Weighted cluster bounds for the Hubbard model with correlated hopping on the stub chain at n = 1

Spin-½ electrons move on an infinite one-dimensional lattice with sites A, B and C in each cell. Each cell's bonds, with the far end's cell offset in brackets, are of two types:
  α (backbone): A–B, B–A(1), with t = 1, κ = 0.2
  β (stubs): A–C, with t = 1.5, κ = 0.3
Coordination numbers are 3 for A, 2 for B, and 1 for C.

  H = Σ_bonds [−t T_ij + κ(X_ij + X_ji)] + Σ_sites U d_i,

with T_ij = Σ_σ (c†_iσ c_jσ + h.c.), n_i = n_i↑ + n_i↓, d_i = n_i↑ n_i↓ and X_ij = Σ_σ (c†_iσ c_jσ + h.c.) n_i,−σ. Here U = 8. There is n = 1 electron per site, and e is the ground-state energy per site. How well do clusters of 2 to 8 sites bound e from below?

Bounds are rounded outwards (lower ones down, upper ones up), and levels are rounded down unless marked “about”. Unless stated otherwise, gaps and percentages come from the printed numbers.

Single bonds. Sharing each site's terms equally among its bonds writes H − μ Σ n_i, with μ = 4, as a sum of two-site operators h.
  α, 2 per cell (1 = A, 2 = B): h = −T_12 + 0.2(X_12 + X_21) + (8/3) d_1 + 4 d_2 − (4/3) n_1 − 2 n_2. Its covalent and even ionic singlets form [[−10/3, −1.6], [−1.6, 0]]. With N = 0 to 4 electrons the lowest levels are 0, −5/3 − (1/3)√10 ≥ −2.7208, −5/3 − (1/15)√1201 ≥ −3.9771, −5/3 − (1/15)√106 ≥ −2.3531 and 0.
  β, 1 per cell (1 = A, 2 = C): h = −1.5 T_12 + 0.3(X_12 + X_21) + (8/3) d_1 + 8 d_2 − (4/3) n_1 − 4 n_2. Its covalent and even ionic singlets form [[−16/3, −2.4], [−2.4, 0]]. The levels are 0, −8/3 − (1/6)√145 ≥ −4.6736, −8/3 − (4/15)√181 ≥ −6.2543, −8/3 − (1/30)√2329 ≥ −4.2754 and 0.
A cell has ⟨Σ n_i⟩ = 3, so e ≥ [2 × (−3.9771) − 6.2543 + 4 × 3]/3 ≥ −0.7362.

Upper bounds come from trial states. Uncorrelated sites, filled at random so as to minimize just the on-site terms, have energy 0. A Hartree–Fock state (local spins up to 0.48, a net spin of 0.17 per site) gives e ≤ −0.22317. A matrix-product state of bond dimension 16 gives e ≤ −0.29842, with Sᶻ = 1/2 per cell. A gap is the distance from a lower bound to −0.29842, relative to the energy 0.29842 gained over the uncorrelated sites.

Anderson's clusters. Averaging a ground state over the lattice's symmetries keeps its energy and gives equivalent terms equal means. So if a cluster operator h has the same total coefficient, for each type of term, as one cell of H − μ Σ n_i, then 3e − 3μ = ⟨h⟩, which is at least the lowest level λ of h over all sectors of particle number and Sᶻ. Each bound has its own best μ, and a cluster's means refer to a mixture of the lowest states of h with the right density. The table gives the lower bound on e when each total is shared equally, and when the shares are optimized. Sites are named by position, so B1 is site B of cell 1.
row | sites | shape | bonds | largest sector | equal weights | optimized | gap | seconds
(a) | A0 B0 C0 | path | 1α 1β | 9 | −0.46015 | −0.46015 | 54% | <0.1
(b) | B0 A1 B1 C1 | star | 2α 1β | 36 | −0.33481 | −0.33481 | 12% | <0.1
(c) | A0 B0 C0 A1 C1 | path | 2α 2β | 100 | −0.35451 | −0.35451 | 19% | <0.1
(d) | A0 B0 A1 B1 C1 | tree | 3α 1β | 100 | −0.42153 | −0.31347 | 5.0% | 0.3
(e) | A0 B0 C0 A1 B1 C1 | tree | 3α 2β | 400 | −0.33972 | −0.30732 | 3.0% | 0.9
(f) | A0 B0 A1 B1 C1 A2 | tree | 4α 1β | 400 | −0.45971 | −0.31103 | 4.2% | 0.4
(g) | B0 A1 B1 C1 A2 B2 C2 | tree | 4α 2β | 1225 | −0.31901 | −0.30200 | 1.2% | 0.9
(h) | A0 B0 C0 A1 B1 C1 A2 C2 | tree | 4α 3β | 4900 | −0.32775 | −0.30386 | 1.8% | 9
With equal weights (c), (d), (e), (f) and (h) each lose to some smaller cluster. Optimized, (d) with 5 sites beats every equal-weight row.

Number the sites as listed, from 1. Row (d) has bonds α 12 23 34, β 35. Its optimized weights, at μ = 4.52, round to
  h = −0.31 T_12 − 1.09 T_23 − 0.6 T_34 − 1.5 T_35 + 0.04 X_12 + 0.22 X_32 + 0.14 X_34 + 0.1 X_21 + 0.24 X_23 + 0.06 X_43 + 0.3 X_35 + 0.3 X_53 − 0.07 d_1 + 8.07 d_3 + 7.76 d_2 + 0.24 d_4 + 8 d_5 + 0.03 n_1 − 4.55 n_3 − 4.39 n_2 − 0.13 n_4 − 4.52 n_5.
With 0, 1, 2, … electrons the lowest levels are about 0.00, −6.40, −11.20, −14.36, −14.502, −14.500, −14.498, −14.35, −11.54, −7.72, −3.12. The proved minimum gives e ≥ [−14.50231 + 4.52 × 3]/3 ≥ −0.31411. A separate certificate, not shown, has less rounded coefficients, and its own minimum over all particle numbers gives −0.31347.

Row (f) has bonds α 12 23 34 46, β 35. Its optimized weights, at μ = 4.561, round to
  h = −0.314(T_12 + T_46)/2 − 1.686(T_23 + T_34)/2 − 1.5 T_35 + 0.041(X_12 + X_64)/2 + 0.359(X_32 + X_34)/2 + 0.101(X_21 + X_46)/2 + 0.299(X_23 + X_43)/2 + 0.3 X_35 + 0.3 X_53 − 0.068(d_1 + d_6)/2 + 8.068 d_3 + 8(d_2 + d_4)/2 + 8 d_5 + 0.027(n_1 + n_6)/2 − 4.588 n_3 − 4.561(n_2 + n_4)/2 − 4.561 n_5.
The levels are about 0.00, −6.27, −10.40, −12.65, −14.616, −14.616, −14.616, −14.616, −14.617, −13.00, −11.25, −7.83, −3.37. The proved minimum gives e ≥ [−14.61652 + 4.561 × 3]/3 ≥ −0.31118. A separate certificate with less rounded coefficients gives −0.31103.

Row (g) has bonds α 12 23 35 56, β 24 57. In its certificate, at μ = 4.526, h is the sum over rows of the coefficient times the average of the operators.
operators | equal share | mean at equal shares (uncertified) | optimized coefficient, rounded
T_ij on α bonds, total −2:
  T_12, T_56 | 1/2 | 0.48 | −0.559
  T_23, T_35 | 1/2 | 0.45 | −1.441
d_i on B, total 8:
  d_1, d_6 | 2/3 | 0.01 | −0.044
  d_3 | 1/3 | 0.03 | 8.044
X_ij on α bonds with i on A, total 0.4:
  X_21, X_56 | 1/2 | 0.24 | 0.139
  X_23, X_53 | 1/2 | 0.22 | 0.261
X_ij on α bonds with i on B, total 0.4:
  X_12, X_65 | 1/2 | 0.24 | 0.057
  X_32, X_35 | 1/2 | 0.22 | 0.343
n_i on B, total −4.526:
  n_1, n_6 | 2/3 | 1.00 | 0.007
  n_3 | 1/3 | 1.00 | −4.533
The terms that leave no choice add −1.5(T_24 + T_57)/2 + 8(d_2 + d_5)/2 + 8(d_4 + d_7)/2 + 0.3(X_24 + X_57)/2 + 0.3(X_42 + X_75)/2 − 4.526(n_2 + n_5)/2 − 4.526(n_4 + n_7)/2.
The levels are about 0.00, −4.95, −8.12, −10.95, −12.86, −14.483, −14.484, −14.484, −14.484, −14.482, −13.02, −11.34, −9.22, −6.86, −3.16. The proved minimum gives e ≥ [−14.48399 + 4.526 × 3]/3 ≥ −0.30200. Equal weights let ⟨T_12⟩ exceed ⟨T_23⟩ by 0.03, and the optimum brings both to about 0.38.

Reweighting (g) gains 0.01701, or 83% of its gap at equal weights. By the unrounded bounds of separate runs, reweighting only d_i gives 7% of that gain, only X_ij gives under 1%, only T_ij gives under 1% and only n_i gives under 1%. Reweighting all but d_i gives under 1%, all but X_ij gives over 99%, all but T_ij gives 97% and all but n_i gives 83%.

The gap 0.00358 of (g) splits among the terms of H by the difference of their uncertified means:
term | coefficient per site | mean in the bound | in the best trial state | part of the gap
T_ij on α bonds | −2/3 | 0.38378 | 0.36115 | 0.01509
T_ij on β bonds | −0.5 | 0.90845 | 0.91935 | −0.00545
d_i on A | 8/3 | 0.04825 | 0.04673 | −0.00405
d_i on B | 8/3 | 0.01778 | 0.01800 | 0.00059
d_i on C | 8/3 | 0.03379 | 0.03352 | −0.00072
X_ij on α bonds with i on A | 2/15 | 0.19034 | 0.17850 | −0.00158
X_ij on α bonds with i on B | 2/15 | 0.19182 | 0.18149 | −0.00138
X_ij on β bonds with i on A | 0.1 | 0.45095 | 0.45632 | 0.00054
X_ij on β bonds with i on C | 0.1 | 0.45856 | 0.46366 | 0.00051
These approximate parts add up to 0.00355.

Result: −0.30200 ≤ e ≤ −0.29842, a gap of 1.2%. The lower bound comes from row (g), as worked above. The best mean-field energy found, −0.22317, is too high by 0.07525 to 0.07883.